Free energy of a sixteen-vertex model on the square lattice

Each edge of the infinite square lattice is empty (0) or carries a bond (1). A vertex has Boltzmann weight 3 with no bond; 2 with one bond or four bonds; and is otherwise forbidden. Bound κ = lim Z^(1/N), where Z sums these weights on a rectangle of N vertices, with the outgoing edges free. The free energy per vertex is −kT ln κ.

Bounds are rounded outwards (lower ones down, upper ones up), and the gaps between them come from the printed numbers.

Let λₙ and μₙ be the growth factors of Z per row on an open strip and on a cylinder, with rows of n vertices. Building Z column by column instead uses a matrix S that is symmetric, because the weights are mirror symmetric. Rayleigh's principle for S, with half of a strip as trial vector, gives κ^(n−m) ≥ λₙ/λₘ for even m < n, and tr Sⁿ gives κⁿ ≤ μₙ for even n (Calkin–Wilf).

Each growth factor is the top eigenvalue of a transfer matrix T, in which a row stands for the n edges that lead to the next. Rows equivalent under spatial symmetry form one class. Entry (i, j) sums the weights of all rows of class j that can follow one of class i. Rows that are forbidden, or that nothing can follow, are left out.

With no vertices a row is one free edge, so λ₀ = 2.
Strip of 1, on 0, 1: T = [7 2; 2 2], so λ₁ = (9 + √41)/2 ≈ 7.7016.
Strip of 2, on 00, 01, 11: T = [29 20 4; 10 8 0; 4 0 4] has the characteristic factor x² − 41x + 164, so λ₂ = (41 + 5√41)/2 ≈ 36.508.
Cylinder of 2, joined both ways round, on 00, 01, 11: T = [17 12 4; 6 4 0; 4 0 4] has the characteristic factor x² − 21x − 20, so μ₂ = (21 + √521)/2 ≈ 21.913.
Strip of 3, on 000, 001, 010, 011, 101, 111: T = [115 76 50 40 12 8; 38 32 20 8 8 0; 50 40 8 0 8 0; 20 8 0 8 0 0; 12 16 8 0 0 0; 8 0 0 0 0 8] maps (162, 57, 65, 23, 20, 8) to (27436, 9624, 11060, 3880, 3376, 1360), so 3880/23 ≤ λ₃ ≤ 11060/65. Numerically, λ₃ ≈ 169.34.
Cylinder of 3, on 000, 001, 011, 111: T = [63 78 36 8; 26 32 8 0; 12 8 0 0; 8 0 0 8] maps (46, 18, 7, 4) to (4586, 1828, 696, 400), so 696/7 ≤ μ₃ ≤ 1828/18. Numerically, μ₃ ≈ 100.25.
Strip of 4, on 0000, 0001, 0010, 0011, 0101, 0110, 0111, 1001, 1011, 1111: T = [461 308 380 152 120 100 80 52 48 16; 154 128 136 24 64 40 16 24 16 0; 190 136 140 40 56 0 0 24 16 0; 76 24 40 56 0 0 0 0 16 0; 60 64 56 0 16 0 0 16 0 0; 100 80 0 0 0 16 0 16 0 0; 40 16 0 0 0 0 16 0 0 0; 52 48 48 0 32 16 0 16 0 0; 24 16 16 16 0 0 0 0 0 0; 16 0 0 0 0 0 0 0 0 16] maps (289, 101, 114, 40, 40, 49, 17, 36, 14, 6) to (227437, 79778, 89534, 31412, 31404, 38340, 13448, 27988, 11016, 4720), so 27988/36 ≤ λ₄ ≤ 13448/17. Numerically, λ₄ ≈ 786.88.
Cylinder of 4, on 0000, 0001, 0011, 0101, 0111, 1111: T = [257 408 208 72 96 16; 102 164 48 40 16 0; 52 48 32 0 0 0; 36 80 0 16 0 0; 24 16 0 0 0 0; 16 0 0 0 0 16] maps (140, 54, 23, 21, 9, 5) to (65252, 25224, 10608, 9696, 4224, 2320), so 10608/23 ≤ μ₄ ≤ 4224/9. Numerically, μ₄ ≈ 466.06.

Each eigenvalue lies between a Rayleigh quotient and the largest ratio (Tv)ᵢ/vᵢ of a positive vector (Collatz–Wielandt), and what follows uses those enclosures unrounded, or the exact values. The table takes the best m, and gives the least gap so far in ln κ over the estimated entropy, Δ ≈ 0.647 per vertex.
n | m | κ ≥ | κ ≤ | gap/Δ | time
1 | 0 | 3.8507 | – | – | <0.01 s
2 | 0 | 4.2724 | 4.6812 | 14% | <0.01 s
3 | 2 | 4.6383 | – | 1.4% | <0.01 s
4 | 2 | 4.6426 | 4.6464 | 0.13% | <0.01 s
5 | 4 | 4.64612 | – | 0.0093% | <0.01 s
6 | 4 | 4.646160 | 4.646189 | 0.00096% | <0.01 s
7 | 6 | 4.6461868 | – | 7.3×10⁻⁵% | <0.01 s
8 | 6 | 4.6461870596 | 4.6461872588 | 6.6×10⁻⁶% | <0.01 s
9 | 8 | 4.6461872500 | – | 2.9×10⁻⁷% | <0.01 s

Parity matters here: λ₂/λ₁ = 4.740 exceeds κ and μ₃^(1/3) = 4.64543 is below κ.

Altogether 4.6461872500 ≤ κ ≤ 4.6461872588, so 1.5360469370 ≤ ln κ ≤ 1.5360469390. With all weights raised to the powers 1 ∓ 0.0001, μ₈ gives κ ≤ 4.6457742721 and κ ≤ 4.6466002851. As ln κ is convex in that power, chords to κ ≥ 4.6461872500 bound its slope, the mean log weight per vertex: 0.888892 ≤ ⟨ln w⟩ ≤ 0.888937. So the entropy has 0.647109 ≤ ln κ − ⟨ln w⟩ ≤ 0.647155.